Density-matrix bounds for disulfane (HSSH) as it twists about S1–S2, (10e, 8o)

The model geometry is C2, with these bond lengths in Å: S1–S2 2.07; S1–H1, S2–H2 1.36. Angle: H1–S1–S2 98°. Dihedral: H1–S1–S2–H2 −91°. From there the two halves turn rigidly about S1–S2, until the dihedral H1–S1–S2–H2 is θ = 0°, 30°, 60°, 90°, 120°, 150° and 180°. At each point H is the Coulomb Hamiltonian of 10 electrons in the 8 natural orbitals of a ¹A CASSCF/cc-pVDZ solution, with 12 inner orbitals (6 a, 6 b) kept full. This finite model is defined by its integrals in double precision, and its lower bounds say nothing about the continuum.

Orbitals at 90° (C2 labels; main atomic weights):
1 (a): mainly s; S 3s 89%
2 (b): mainly s; S 3s 83%, S 3p 13%
3 (b): σ(S–H); S 3p 58%, H 1s 40%
4 (a): σ(S–H); S 3p 61%, H 1s 37%
5 (a): σ(S1–S2); S 3p 94%
6 (b): σ*(S1–S2); S 3p 88%
7 (a): σ*(S–H); H 1s 50%, S 3p 39%
8 (b): σ*(S–H); H 1s 48%, S 3p 37%

E(θ) is H's lowest singlet eigenvalue, in millihartree (mEh) from −796.222 hartree. The correlation energy will mean its depth below the restricted Hartree–Fock solution of H that is reached from Φ, the closed-shell determinant of these orbitals with most weight in that state. How do the lower bounds hold up along this path, and do MP2 or coupled cluster fall below them?

Energy bounds are rounded outwards (lower ones down, upper ones up), and MP2, CCSD and CCSD(T) energies towards E. The bounds' gaps, and the percentages that follow, come from the printed numbers.

⟨H⟩ is linear in the one- and two-electron density matrices (the moments), so its minimum under conditions that every state obeys is a lower bound, here certified in interval arithmetic. The minimizing moments are called the optimum. With annihilators a, occupations n = a†a and their total N, ⟨B†B⟩ ≥ 0 for any linear combination B of monomials aa (D), a†a† (Q) or a†a (G). For aaa (T1) or a†aa (T2), the three-electron terms cancel in ⟨B†B + BB†⟩ ≥ 0. The moments are spin-invariant, and obey the sum rules ⟨X(N − 10)⟩ = ⟨XS_z⟩ = 0 for X = 1 or a†a.

Full CI gives the trial state Ψ (¹A), which is numerically exact, so the gaps below are the lower bounds' own slack.
θ | natural occupations | weight of Φ | correlation energy | E ≤
0° | 2.00 1.99 1.98 1.97 1.97 0.04 0.03 0.02 | 0.95 | 56.2 | −42.988
30° | 2.00 1.99 1.98 1.97 1.97 0.04 0.03 0.02 | 0.95 | 55.8 | −46.474
60° | 2.00 2.00 1.98 1.97 1.97 0.04 0.03 0.03 | 0.96 | 55.2 | −52.721
90° | 2.00 2.00 1.97 1.97 1.97 0.04 0.03 0.03 | 0.96 | 54.8 | −55.513
120° | 2.00 2.00 1.98 1.97 1.97 0.04 0.03 0.03 | 0.96 | 55.1 | −53.010
150° | 2.00 2.00 1.98 1.97 1.97 0.04 0.03 0.03 | 0.95 | 55.6 | −48.102
180° | 2.00 1.99 1.98 1.97 1.97 0.04 0.03 0.03 | 0.95 | 56.0 | −45.688

Lower bounds, with each gap as a share of the correlation energy:
θ | DQ | DQG | DQG+T1 | DQG+T1+T2
0° | −148.1 (187%) | −48.65 (10%) | −46.44 (6.1%) | −43.087 (0.18%)
30° | −145.7 (178%) | −51.69 (9.3%) | −49.59 (5.6%) | −46.561 (0.16%)
60° | −139.7 (158%) | −57.01 (7.8%) | −55.17 (4.4%) | −52.780 (0.11%)
90° | −131.0 (138%) | −59.32 (6.9%) | −57.58 (3.8%) | −55.555 (0.077%)
120° | −127.4 (135%) | −57.58 (8.3%) | −55.65 (4.8%) | −53.072 (0.11%)
150° | −133.3 (153%) | −53.99 (11%) | −51.59 (6.3%) | −48.194 (0.17%)
180° | −136.9 (163%) | −52.28 (12%) | −49.60 (7.0%) | −45.797 (0.19%)
mean seconds | 0.2 | 0.4 | 0.9 | 6.9

Next is the DQG optimum, uncertified. An eigenvalue is the least value of a condition's mean square over B with coefficients of norm 1 (– if above −10⁻⁵).
θ | DQG gap | largest difference from Ψ's occupations | T1 eigenvalue | T2 eigenvalue | gap closed by T1
0° | 5.662 | 0.0059 | −0.0031 | −0.0059 | 39%
30° | 5.216 | 0.0058 | −0.0028 | −0.0055 | 40%
60° | 4.289 | 0.0056 | −0.0024 | −0.0050 | 43%
90° | 3.807 | 0.0056 | −0.0025 | −0.0079 | 46%
120° | 4.57 | 0.0064 | −0.0027 | −0.0063 | 42%
150° | 5.888 | 0.0077 | −0.0036 | −0.0076 | 41%
180° | 6.592 | 0.0084 | −0.0042 | −0.0087 | 41%

At 0°, Ψ has the leading weights |22222000⟩ 0.955, |22220200⟩ 0.011, |22112011⟩ 0.0095 (digits are occupations of that point's natural orbitals, in order). The DQG optimum violates T1, for example on orbitals 3, 4 [mixed] and 8 [σ*(S–H)]. For B = a₈↑a₄↑a₃↑ (braces are anticommutators), {B†, B} = n₃↑n₄↑n₈↑ + (1−n₃↑)(1−n₄↑)(1−n₈↑) = 1 − n₃↑ − n₄↑ − n₈↑ + n₃↑n₄↑ + n₃↑n₈↑ + n₄↑n₈↑ has the mean 0.0016 in Ψ, but −0.0015 in that optimum. Alone, this inequality, the better of two tried, gives E ≥ −48.61, closing 0.7% of the gap.

At 90°, Ψ has the leading weights |22222000⟩ 0.956, |22220200⟩ 0.012, |22112011⟩ 0.010. The DQG optimum violates T2, for example on orbitals 6 [σ*(S1–S2)] and 7, 8 [σ*(S–H)]. Take B₁ = a†₈↓a₇↑a₆↑ and B₂ = a†₇↓a₈↑a₆↑.
rounded mean of | Ψ | DQG
{B₁†, B₁} = n₆↑n₇↑(1−n₈↓) + (1−n₆↑)(1−n₇↑)n₈↓ = n₈↓ + n₆↑n₇↑ − n₆↑n₈↓ − n₇↑n₈↓ | 0.0055 | 0.0042
{B₂†, B₂} = n₆↑(1−n₇↓)n₈↑ + (1−n₆↑)n₇↓(1−n₈↑) | 0.0064 | 0.0025
{B₁†, B₂} = −[n₆↑ + (1−n₆↑)]a†₇↑a†₇↓a₈↓a₈↑ = −a†₇↑a†₇↓a₈↓a₈↑ | −0.0056 | −0.0040
In the last column the cross term's size exceeds the Cauchy–Schwarz limit √(0.0042×0.0025) = 0.0032. For B = B₁ + B₂, ⟨B†B + BB†⟩ = 0.0042 + 0.0025 − 2×0.0040 = −0.0013, against 0.0007 in Ψ. Alone, this 2×2 block gains next to nothing.

That optimum also violates T1, for example on orbitals 3, 4 [σ(S–H)], 5 [σ(S1–S2)] and 7, 8 [σ*(S–H)]. Take B₁ = a₈↑a₅↓a₄↑, B₂ = a₇↑a₅↓a₃↑ and B₃ = a₇↓a₄↑a₃↑.
rounded mean of | Ψ | DQG
{B₁†, B₁} = n₄↑n₅↓n₈↑ + (1−n₄↑)(1−n₅↓)(1−n₈↑) = 1 − n₄↑ − n₅↓ − n₈↑ + n₄↑n₅↓ + n₄↑n₈↑ + n₅↓n₈↑ | 0.00662 | 0.00520
{B₂†, B₂} = n₃↑n₅↓n₇↑ + (1−n₃↑)(1−n₅↓)(1−n₇↑) | 0.00733 | 0.00442
{B₃†, B₃} = n₃↑n₄↑n₇↓ + (1−n₃↑)(1−n₄↑)(1−n₇↓) | 0.00159 | 0.00053
{B₁†, B₂} = [n₅↓ + (1−n₅↓)]a†₄↑a†₈↑a₇↑a₃↑ = a†₄↑a†₈↑a₇↑a₃↑ | 0.00586 | 0.00403
{B₁†, B₃} = −[n₄↑ + (1−n₄↑)]a†₅↓a†₈↑a₇↓a₃↑ = −a†₅↓a†₈↑a₇↓a₃↑ | −0.00001 | 0.00058
{B₂†, B₃} = [n₃↑ + (1−n₃↑)]a†₅↓a†₇↑a₇↓a₄↑ = a†₅↓a†₇↑a₇↓a₄↑ | −0.00003 | −0.00106
For B = B₁ − B₂ − B₃, the last column gives ⟨B†B + BB†⟩ = 0.00520 + 0.00442 + 0.00053 − 2×0.00403 − 2×0.00058 − 2×0.00106 = −0.00119, against 0.00378 in Ψ. Alone, this 3×3 block gains next to nothing.

At 180°, where the DQG gap is largest in mEh, Ψ has the leading weights |22222000⟩ 0.955, |22220200⟩ 0.012, |22112011⟩ 0.0092. The DQG optimum violates T1, for example on orbitals 3, 4 [mixed], 5 [σ(S1–S2)], 6 [σ*(S1–S2)], 7 [σ*(S–S, S–H)] and 8 [σ*(S–H)]. Take B₁ = a₈↑a₇↑a₆↓, B₂ = a₆↓a₄↑a₃↑, B₃ = a₇↑a₅↓a₃↑ and B₄ = a₈↑a₅↓a₄↑.
rounded mean of | Ψ | DQG
{B₁†, B₁} = n₆↓n₇↑n₈↑ + (1−n₆↓)(1−n₇↑)(1−n₈↑) = 1 − n₆↓ − n₇↑ − n₈↑ + n₆↓n₇↑ + n₆↓n₈↑ + n₇↑n₈↑ | 0.9590 | 0.9675
{B₂†, B₂} = n₃↑n₄↑n₆↓ + (1−n₃↑)(1−n₄↑)(1−n₆↓) | 0.0160 | 0.0173
{B₃†, B₃} = n₃↑n₅↓n₇↑ + (1−n₃↑)(1−n₅↓)(1−n₇↑) | 0.0075 | 0.0052
{B₄†, B₄} = n₄↑n₅↓n₈↑ + (1−n₄↑)(1−n₅↓)(1−n₈↑) | 0.0065 | 0.0049
{B₁†, B₂} = [n₆↓ + (1−n₆↓)]a†₇↑a†₈↑a₄↑a₃↑ = a†₇↑a†₈↑a₄↑a₃↑ | −0.0004 | −0.0018
{B₁†, B₃} = −[n₇↑ + (1−n₇↑)]a†₆↓a†₈↑a₅↓a₃↑ = −a†₆↓a†₈↑a₅↓a₃↑ | 0.0204 | 0.0418
{B₁†, B₄} = [n₈↑ + (1−n₈↑)]a†₆↓a†₇↑a₅↓a₄↑ = a†₆↓a†₇↑a₅↓a₄↑ | −0.0078 | −0.0008
{B₂†, B₃} = [n₃↑ + (1−n₃↑)]a†₄↑a†₆↓a₇↑a₅↓ = a†₄↑a†₆↓a₇↑a₅↓ | 0.0000 | −0.0027
{B₂†, B₄} = −[n₄↑ + (1−n₄↑)]a†₃↑a†₆↓a₈↑a₅↓ = −a†₃↑a†₆↓a₈↑a₅↓ | −0.0020 | −0.0034
{B₃†, B₄} = [n₅↓ + (1−n₅↓)]a†₃↑a†₇↑a₈↑a₄↑ = a†₃↑a†₇↑a₈↑a₄↑ | −0.0056 | −0.0042
For B = B₁ − 5B₂ − 15B₃ − 13B₄, the last column gives ⟨B†B + BB†⟩ = 0.9675 + 25×0.0173 + 225×0.0052 + 169×0.0049 + 10×0.0018 − 30×0.0418 + 26×0.0008 − 150×0.0027 − 130×0.0034 − 390×0.0042 = −0.3021, against 1.2958 in Ψ. Alone, this 4×4 block gives E ≥ −52.22, closing 0.9% of the gap.

That optimum also violates T2, for example on orbitals 6 [σ*(S1–S2)], 7 [σ*(S–S, S–H)] and 8 [σ*(S–H)]. Take B₁ = a†₇↓a₈↑a₆↑ and B₂ = a†₈↓a₇↑a₆↑.
rounded mean of | Ψ | DQG
{B₁†, B₁} = n₆↑(1−n₇↓)n₈↑ + (1−n₆↑)n₇↓(1−n₈↑) = n₇↓ − n₆↑n₇↓ + n₆↑n₈↑ − n₇↓n₈↑ | 0.0068 | 0.0043
{B₂†, B₂} = n₆↑n₇↑(1−n₈↓) + (1−n₆↑)(1−n₇↑)n₈↓ | 0.0057 | 0.0035
{B₁†, B₂} = −[n₆↑ + (1−n₆↑)]a†₈↑a†₈↓a₇↓a₇↑ = −a†₈↑a†₈↓a₇↓a₇↑ | −0.0053 | −0.0046
In the last column the cross term's size exceeds the Cauchy–Schwarz limit √(0.0043×0.0035) = 0.0039. For B = B₁ + B₂, ⟨B†B + BB†⟩ = 0.0043 + 0.0035 − 2×0.0046 = −0.0014, against 0.0019 in Ψ. Alone, this 2×2 block gains next to nothing.

MP2, CCSD (iterated from the CISD amplitudes) and CCSD(T) are floating-point values for the same H, on the restricted Hartree–Fock solution that Φ relaxes to.
θ | HOMO–LUMO gap (hartree) | MP2 | CCSD | CCSD(T)
0° | 0.69 | −24.8 | −42.75 | −42.922
30° | 0.69 | −28.3 | −46.26 | −46.415
60° | 0.68 | −34.7 | −52.556 | −52.675
90° | 0.67 | −37.5 | −55.379 | −55.475
120° | 0.66 | −35.0 | −52.850 | −52.965
150° | 0.65 | −30.0 | −47.88 | −48.040
180° | 0.65 | −27.5 | −45.43 | −45.617
All the values shown lie above the upper bounds, and so above E.

One point's lower bound and another's upper bound enclose E(0°) − E(90°), which the trial energies put at 12.525.
conditions | at least | at most | width over that
DQG | −48.65 − (−55.513) = 6.863 | −42.988 − (−59.32) = 16.332 | 76%
DQG+T1 | −46.44 − (−55.513) = 9.073 | −42.988 − (−57.58) = 14.592 | 44%
DQG+T1+T2 | −43.087 − (−55.513) = 12.426 | −42.988 − (−55.555) = 12.567 | 1.1%
DQG+T1+T2 proves that 90° is the lowest of these points in this orbital space, whereas DQG+T1 cannot rule out 120°.